Thermal correlation of the spin-½ XXZ model on the prismatic pentagonal lattice with two types of bond at T = 16

The infinite prismatic pentagonal lattice has sites A, B and C in each cell (x,y). With a bare letter meaning cell 0, the bonds of type 1 are the translates of A–C(0,−1), B–C and C–C(1,0); those of type 2 are the translates of A–B and A–B(−1,0). Each site has Pauli matrices X, Y, Z, and H is the sum of XᵢXⱼ + YᵢYⱼ + 4 ZᵢZⱼ over bonds of type 1 and (1/2) XᵢXⱼ + (1/2) YᵢYⱼ + 2 ZᵢZⱼ over bonds of type 2. Bound ⟨Z₁Z₂⟩, where spin 1 is on A and spin 2 is on C(0,−1), in any equilibrium state at temperature T = 16 that has all of H's symmetries.

Bounds are rounded outwards (lower ones down, upper ones up), unless marked "about". Gaps come from the printed numbers.

In equilibrium no local operator a can lower the free energy, which gives the energy–entropy balance ⟨a†[H,a]⟩/T ≥ ⟨a†a⟩ ln(⟨a†a⟩/⟨aa†⟩). The right side is convex, and so at least its tangent (1 + t)⟨a†a⟩ − c⟨aa†⟩ whenever c ≥ eᵗ.

Number the nearby sites 3 = B, 4 = B(−1,0), 5 = B(0,−1), 6 = C(1,−1), 7 = C(−1,−1). Then [H, X₁] = −2iZ₁Y₂ + 8iY₁Z₂ − iZ₁Y₃ + 4iY₁Z₃ − iZ₁Y₄ + 4iY₁Z₄ and [H, Z₁] = −2iY₁X₂ + 2iX₁Y₂ − iY₁X₃ + iX₁Y₃ − iY₁X₄ + iX₁Y₄, and so on. Symmetry, with complex conjugation, reduces the averages needed below to m₁ = ⟨Z₁Z₂⟩, m₂ = ⟨X₁X₂⟩, m₃ = ⟨X₂X₆⟩, m₄ = ⟨X₁X₃⟩, m₅ = ⟨Z₁Z₃⟩, m₆ = ⟨Z₂Z₃⟩, m₇ = ⟨Z₂Z₆⟩, m₈ = ⟨Z₁Z₅⟩ and m₉ = ⟨Z₁Z₆⟩. Each inequality is scaled to whole numbers.

For a lower bound:
a = X₁ + iY₁Z₂ has ⟨a†a⟩ = 2 − 2m₁, ⟨aa†⟩ = 2 + 2m₁ and ⟨a†[H,a]⟩ = 16 − 16m₁ − 12m₂ − 8m₃ − 4m₄ − 16m₅ + 16m₆, and with t = 3/2, c = 9/2 gives 20 + 52m₁ − 3m₂ − 2m₃ − m₄ − 4m₅ + 4m₆ ≥ 0.
As no m exceeds 1 in size, m₁ ≥ −17/26, about −0.654.

For an upper bound:
a = X₁ − iY₁Z₂ has ⟨a†a⟩ = 2 + 2m₁, ⟨aa†⟩ = 2 − 2m₁ and ⟨a†[H,a]⟩ = −16 − 16m₁ − 4m₂ − 8m₃ − 4m₄ − 16m₅ − 16m₆, and with t = 1/4, c = 9/7 gives −26 − 170m₁ − 7m₂ − 14m₃ − 7m₄ − 28m₅ − 28m₆ ≥ 0.
a = X₂ + X₁ − iY₁Z₂ − iZ₁Y₂ has ⟨a†a⟩ = 4 + 4m₁, ⟨aa†⟩ = 4 − 4m₁ + 8m₂ and ⟨a†[H,a]⟩ = −24 − 40m₁ − 8m₂ − 16m₃ − 8m₄ − 16m₅ − 16m₆ − 32m₇ − 16m₈ − 32m₉, and with t = 1, c = 11/4 gives 3 − 43m₁ + 43m₂ − 2m₃ − m₄ − 2m₅ − 2m₆ − 4m₇ − 2m₈ − 4m₉ ≥ 0.
The positive operator (1 + Z₂Z₃)(1 + Z₁Z₃) gives 1 + m₁ + m₅ + m₆ ≥ 0.
Added with weights 6, 1, 159, these make 6 − 904m₁ + m₂ − 86m₃ − 43m₄ − 11m₅ − 11m₆ − 4m₇ − 2m₈ − 4m₉ ≥ 0. As no m exceeds 1 in size, m₁ ≤ 21/113, about 0.186.

Imposing this for every a on k connected sites, at 12 equally spaced t up to ±1.1, with stationarity and positive density matrices on k + 1 sites, is a semidefinite program. Gaps are relative to the size of a 14-site cluster's uncertified −0.24.
k | shapes of k sites | unknown averages | m₁ ≥ | m₁ ≤ | gap | time
1 | 2 | 6 | −1.000 | 1.000 | 833% | 0.2 s
2 | 3 | 16 | −0.460 | −0.028 | 180% | 0.2 s
3 | 5 | 154 | −0.353 | −0.143 | 88% | 5 s

At k = 3, the range is [−0.999, 1.000] without the balance inequalities, [−0.875, −0.127] with only the negative t, [−0.353, −0.123] with only the positive t, and [−0.354, −0.136] with four t up to ±0.9. Leaving out stationarity gives [−0.354, −0.143]. At other temperatures, with the t spaced to suit, it is [−0.067, −0.058] at T = 64, [−0.147, −0.103] at T = 32, [−0.660, −0.134] at T = 8 and [−0.907, −0.039] at T = 4.